Density-matrix bounds for silanol (H₃SiOH) as Si–O–H1 bends, (8e, 8o)

The model geometry is Cs, with these bond lengths in Å: Si–O 1.66; O–H1 0.96; Si–H2, Si–H3 1.49; Si–H4 1.48. Angles: H4–Si–O 106°, H2–Si–O 112°, H1–O–Si 120°. Dihedrals: H2–Si–O–H1 61°, H4–Si–O–H1 180°. From there the angle Si–O–H1 is set to θ = 90°, 105°, 120°, 135°, 150°, 165° and 180°, the two arms turning rigidly. At each point H is the Coulomb Hamiltonian of 8 electrons in the 8 natural orbitals of a ¹A′ CASSCF/def2-SVP solution, with 9 inner orbitals (7 a′, 2 a″) kept full. This finite model is defined by its integrals in double precision, and its lower bounds say nothing about the continuum.

Orbitals at 120° (Cs labels; main atomic weights; outer means beyond the valence shells):
1 (a′): σ(Si–O, Si–H); H2/H3 1s 32%, Si 3s 27%, O 2p 22%
2 (a′): σ(Si–O); O 2p 57%, Si 3p 17%
3 (a″): σ(Si–H2, Si–H3); H2/H3 1s 62%, Si 3p 35%
4 (a′): σ(O–H1); O 2p 61%, H1 1s 23%
5 (a′): σ*(Si–O, Si–H); Si 3s 36%, H2/H3 1s 33%
6 (a′): σ*(O–H1); H1 1s 56%, O 2p 23%, non-valence 10%
7 (a″): σ*(Si–H2, Si–H3); Si 3p 49%, H2/H3 1s 36%, non-valence 13%
8 (a′): partly outer

E(θ) is H's lowest singlet eigenvalue, in millihartree (mEh) from −366.001 hartree. The correlation energy will mean its depth below the restricted Hartree–Fock solution of H that is reached from Φ, the closed-shell determinant of these orbitals with most weight in that state. How do the lower bounds hold up along this path, and do MP2 or coupled cluster fall below them?

Energy bounds are rounded outwards (lower ones down, upper ones up), and MP2, CCSD and CCSD(T) energies towards E. The bounds' gaps, and the percentages that follow, come from the printed numbers.

⟨H⟩ is linear in the one- and two-electron density matrices (the moments), so its minimum under conditions that every state obeys is a lower bound, here certified in interval arithmetic. The minimizing moments are called the optimum. With annihilators a, occupations n = a†a and their total N, ⟨B†B⟩ ≥ 0 for any linear combination B of monomials aa (D), a†a† (Q) or a†a (G). For aaa (T1) or a†aa (T2), the three-electron terms cancel in ⟨B†B + BB†⟩ ≥ 0. The moments are spin-invariant, and obey the sum rules ⟨X(N − 8)⟩ = ⟨XS_z⟩ = 0 for X = 1 or a†a.

Full CI gives the trial state Ψ (¹A′), which is numerically exact, so the gaps below are the lower bounds' own slack.
θ | natural occupations | weight of Φ | correlation energy | E ≤
90° | 1.99 1.98 1.98 1.98 0.03 0.02 0.01 0.01 | 0.96 | 77.7 | −62.680
105° | 1.99 1.98 1.98 1.98 0.03 0.02 0.01 0.01 | 0.96 | 76.3 | −73.432
120° | 1.99 1.98 1.98 1.98 0.03 0.02 0.01 0.01 | 0.96 | 75.2 | −75.549
135° | 1.99 1.98 1.98 1.98 0.03 0.02 0.01 0.01 | 0.96 | 74.2 | −72.354
150° | 1.99 1.98 1.98 1.98 0.03 0.02 0.01 0.01 | 0.96 | 73.3 | −66.692
165° | 1.99 1.98 1.98 1.98 0.03 0.02 0.01 0.01 | 0.96 | 72.3 | −61.249
180° | 1.99 1.98 1.98 1.98 0.02 0.02 0.01 0.01 | 0.97 | 71.4 | −58.302

Lower bounds, with each gap as a share of the correlation energy:
θ | DQ | DQG | DQG+T1 | DQG+T1+T2
90° | −210.9 (191%) | −65.73 (3.9%) | −63.498 (1.1%) | −62.802 (0.16%)
105° | −217.0 (188%) | −76.36 (3.8%) | −74.165 (0.96%) | −73.537 (0.14%)
120° | −215.4 (186%) | −78.41 (3.8%) | −76.227 (0.90%) | −75.643 (0.13%)
135° | −208.6 (184%) | −75.12 (3.7%) | −72.991 (0.86%) | −72.439 (0.11%)
150° | −199.1 (181%) | −69.30 (3.6%) | −67.290 (0.82%) | −66.771 (0.11%)
165° | −189.8 (178%) | −63.59 (3.2%) | −61.800 (0.76%) | −61.324 (0.10%)
180° | −184.4 (177%) | −60.248 (2.7%) | −58.792 (0.69%) | −58.372 (0.098%)
mean seconds | 0.1 | 0.2 | 0.5 | 4.3

Next is the DQG optimum, uncertified. An eigenvalue is the least value of a condition's mean square over B with coefficients of norm 1 (– if above −10⁻⁵).
θ | DQG gap | largest difference from Ψ's occupations | T1 eigenvalue | T2 eigenvalue | gap closed by T1
90° | 3.05 | 0.0016 | −0.0034 | −0.0085 | 73%
105° | 2.928 | 0.0015 | −0.0047 | −0.010 | 75%
120° | 2.861 | 0.0015 | −0.0046 | −0.0099 | 76%
135° | 2.766 | 0.0015 | −0.0043 | −0.0095 | 77%
150° | 2.608 | 0.0014 | −0.0041 | −0.0094 | 77%
165° | 2.341 | 0.0013 | −0.0043 | −0.0097 | 76%
180° | 1.946 | 0.0012 | −0.0053 | −0.011 | 75%

At 90°, where the DQG gap is largest in mEh, Ψ has the leading weights |22220000⟩ 0.961, |22200200⟩ 0.0044, |12121001⟩ 0.0038 (digits are occupations of that point's natural orbitals, in order). The DQG optimum violates T1, for example on orbitals 1 [σ(Si–O, Si–H)], 3 [σ(Si–H2, Si–H3)], 4 [σ(O–H1)], 5 [σ*(Si–O, Si–H)] and 8 [σ*(Si–H2, Si–H3)]. Take B₁ = a₅↑a₄↑a₁↑ and B₂ = a₈↑a₄↑a₃↑ (braces are anticommutators).
rounded mean of | Ψ | DQG
{B₁†, B₁} = n₁↑n₄↑n₅↑ + (1−n₁↑)(1−n₄↑)(1−n₅↑) = 1 − n₁↑ − n₄↑ − n₅↑ + n₁↑n₄↑ + n₁↑n₅↑ + n₄↑n₅↑ | 0.0067 | 0.0083
{B₂†, B₂} = n₃↑n₄↑n₈↑ + (1−n₃↑)(1−n₄↑)(1−n₈↑) | 0.0025 | −0.0002
{B₁†, B₂} = [n₄↑ + (1−n₄↑)]a†₁↑a†₅↑a₈↑a₃↑ = a†₁↑a†₅↑a₈↑a₃↑ | −0.0027 | −0.0026
The last column's −0.0002 for B₂ is already impossible, and the cross term makes it worse. For B = B₁ + 2B₂, ⟨B†B + BB†⟩ = 0.0083 − 4×0.0002 − 4×0.0026 = −0.0029, against 0.0059 in Ψ. Alone, this 2×2 block gains next to nothing.

That optimum also violates T2, for example on orbitals 5 [σ*(Si–O, Si–H)], 6 [σ*(O–H1)], 7 [partly outer] and 8 [σ*(Si–H2, Si–H3)]. Take B₁ = a†₅↓a₈↑a₆↑, B₂ = a†₈↓a₇↑a₆↑ and B₃ = a†₈↓a₆↑a₅↑.
rounded mean of | Ψ | DQG
{B₁†, B₁} = (1−n₅↓)n₆↑n₈↑ + n₅↓(1−n₆↑)(1−n₈↑) = n₅↓ − n₅↓n₆↑ − n₅↓n₈↑ + n₆↑n₈↑ | 0.0085 | 0.0121
{B₂†, B₂} = n₆↑n₇↑(1−n₈↓) + (1−n₆↑)(1−n₇↑)n₈↓ | 0.0064 | 0.0022
{B₃†, B₃} = n₅↑n₆↑(1−n₈↓) + (1−n₅↑)(1−n₆↑)n₈↓ | 0.0047 | 0.0010
{B₁†, B₂} = [n₆↑ + (1−n₆↑)]a†₈↑a†₈↓a₇↑a₅↓ = a†₈↑a†₈↓a₇↑a₅↓ | −0.0017 | −0.0013
{B₁†, B₃} = [n₆↑ + (1−n₆↑)]a†₈↑a†₈↓a₅↓a₅↑ = a†₈↑a†₈↓a₅↓a₅↑ | 0.0033 | 0.0038
{B₂†, B₃} = −[n₆↑(1−n₈↓) − (1−n₆↑)n₈↓]a†₇↑a₅↑ = −(n₆↑ − n₈↓)a†₇↑a₅↑ | 0.0021 | 0.0014
For B = B₁ + B₂ − 2B₃, the last column gives ⟨B†B + BB†⟩ = 0.0121 + 0.0022 + 4×0.0010 − 2×0.0013 − 4×0.0038 − 4×0.0014 = −0.0051, against 0.0087 in Ψ. Alone, this 3×3 block gains next to nothing.

At 120°, Ψ has the leading weights |22220000⟩ 0.963, |22200200⟩ 0.0042, |12121010⟩ 0.0037. The DQG optimum violates T1, for example on orbitals 2 [σ(Si–O)], 4 [σ(O–H1)], 6 [σ*(O–H1)] and 7 [σ*(Si–H2, Si–H3)]. Take B₁ = a₇↑a₆↓a₆↑, B₂ = a₇↑a₄↓a₄↑ and B₃ = a₇↑a₄↓a₂↑.
rounded mean of | Ψ | DQG
{B₁†, B₁} = n₆↑n₆↓n₇↑ + (1−n₆↑)(1−n₆↓)(1−n₇↑) = 1 − n₆↑ − n₆↓ − n₇↑ + n₆↑n₆↓ + n₆↑n₇↑ + n₆↓n₇↑ | 0.9794 | 0.9908
{B₂†, B₂} = n₄↑n₄↓n₇↑ + (1−n₄↑)(1−n₄↓)(1−n₇↑) | 0.0129 | 0.0049
{B₃†, B₃} = n₂↑n₄↓n₇↑ + (1−n₂↑)(1−n₄↓)(1−n₇↑) | 0.0084 | 0.0029
{B₁†, B₂} = [n₇↑ + (1−n₇↑)]a†₆↑a†₆↓a₄↓a₄↑ = a†₆↑a†₆↓a₄↓a₄↑ | −0.0652 | −0.0694
{B₁†, B₃} = [n₇↑ + (1−n₇↑)]a†₆↑a†₆↓a₄↓a₂↑ = a†₆↑a†₆↓a₄↓a₂↑ | 0.0324 | 0.0329
{B₂†, B₃} = [n₄↓n₇↑ − (1−n₄↓)(1−n₇↑)]a†₄↑a₂↑ = −(1 − n₄↓ − n₇↑)a†₄↑a₂↑ | −0.0018 | 0.0006
For B = B₁ + 8B₂ − 6B₃, the last column gives ⟨B†B + BB†⟩ = 0.9908 + 64×0.0049 + 36×0.0029 − 16×0.0694 − 12×0.0329 − 96×0.0006 = −0.1540, against 0.8482 in Ψ. Alone, this 3×3 block gains next to nothing.

That optimum also violates T2, for example on orbitals 5 [σ*(Si–O, Si–H)], 6 [σ*(O–H1)] and 7 [σ*(Si–H2, Si–H3)]. Take B₁ = a†₅↓a₇↑a₆↑ and B₂ = a†₇↓a₆↑a₅↑.
rounded mean of | Ψ | DQG
{B₁†, B₁} = (1−n₅↓)n₆↑n₇↑ + n₅↓(1−n₆↑)(1−n₇↑) = n₅↓ − n₅↓n₆↑ − n₅↓n₇↑ + n₆↑n₇↑ | 0.0085 | 0.0135
{B₂†, B₂} = n₅↑n₆↑(1−n₇↓) + (1−n₅↑)(1−n₆↑)n₇↓ | 0.0044 | −0.0001
{B₁†, B₂} = [n₆↑ + (1−n₆↑)]a†₇↑a†₇↓a₅↓a₅↑ = a†₇↑a†₇↓a₅↓a₅↑ | 0.0036 | 0.0042
The last column's −0.0001 for B₂ is already impossible, and the cross term makes it worse. For B = B₁ − 3B₂, ⟨B†B + BB†⟩ = 0.0135 − 9×0.0001 − 6×0.0042 = −0.0126, against 0.0265 in Ψ. Alone, this 2×2 block gains next to nothing.

At 180°, Ψ has the leading weights |22220000⟩ 0.965, |22020200⟩ 0.0040, |21211010⟩ 0.0035. The DQG optimum violates T1, for example on orbitals 2 [nonbonding], 3 [σ(O–H1)], 6 [σ*(O–H1)] and 7 [σ*(Si–H2, Si–H3)]. Take B₁ = a₇↑a₆↓a₆↑, B₂ = a₇↑a₃↓a₃↑ and B₃ = a₇↑a₃↓a₂↑.
rounded mean of | Ψ | DQG
{B₁†, B₁} = n₆↑n₆↓n₇↑ + (1−n₆↑)(1−n₆↓)(1−n₇↑) = 1 − n₆↑ − n₆↓ − n₇↑ + n₆↑n₆↓ + n₆↑n₇↑ + n₆↓n₇↑ | 0.9808 | 0.9928
{B₂†, B₂} = n₃↑n₃↓n₇↑ + (1−n₃↑)(1−n₃↓)(1−n₇↑) | 0.0109 | 0.0034
{B₃†, B₃} = n₂↑n₃↓n₇↑ + (1−n₂↑)(1−n₃↓)(1−n₇↑) | 0.0071 | 0.0017
{B₁†, B₂} = [n₇↑ + (1−n₇↑)]a†₆↑a†₆↓a₃↓a₃↑ = a†₆↑a†₆↓a₃↓a₃↑ | −0.0635 | −0.0656
{B₁†, B₃} = [n₇↑ + (1−n₇↑)]a†₆↑a†₆↓a₃↓a₂↑ = a†₆↑a†₆↓a₃↓a₂↑ | −0.0282 | −0.0291
{B₂†, B₃} = [n₃↓n₇↑ − (1−n₃↓)(1−n₇↑)]a†₃↑a₂↑ = −(1 − n₃↓ − n₇↑)a†₃↑a₂↑ | 0.0021 | −0.0009
For B = B₁ + 8B₂ + 6B₃, the last column gives ⟨B†B + BB†⟩ = 0.9928 + 64×0.0034 + 36×0.0017 − 16×0.0656 − 12×0.0291 − 96×0.0009 = −0.2136, against 0.7812 in Ψ. Alone, this 3×3 block, the better of two tried, gives E ≥ −60.241, closing 0.4% of the gap.

MP2, CCSD (iterated from the CISD amplitudes) and CCSD(T) are floating-point values for the same H, on the restricted Hartree–Fock solution that Φ relaxes to.
θ | HOMO–LUMO gap (hartree) | MP2 | CCSD | CCSD(T)
90° | 0.97 | −43.7 | −62.495 | −62.575
105° | 0.98 | −54.5 | −73.262 | −73.338
120° | 0.98 | −56.7 | −75.387 | −75.462
135° | 0.99 | −53.6 | −72.197 | −72.272
150° | 0.99 | −48.2 | −66.541 | −66.613
165° | 0.99 | −43.1 | −61.107 | −61.174
180° | 0.99 | −40.4 | −58.179 | −58.233
All the values shown lie above the upper bounds, and so above E.

One point's lower bound and another's upper bound enclose E(180°) − E(120°), which the trial energies put at 17.247.
conditions | at least | at most | width over that
DQG | −60.248 − (−75.549) = 15.301 | −58.302 − (−78.41) = 20.108 | 28%
DQG+T1 | −58.792 − (−75.549) = 16.757 | −58.302 − (−76.227) = 17.925 | 6.8%
DQG+T1+T2 | −58.372 − (−75.549) = 17.177 | −58.302 − (−75.643) = 17.341 | 0.95%
DQG+T1 proves that 120° is the lowest of these points in this orbital space, whereas DQG cannot rule out 105°.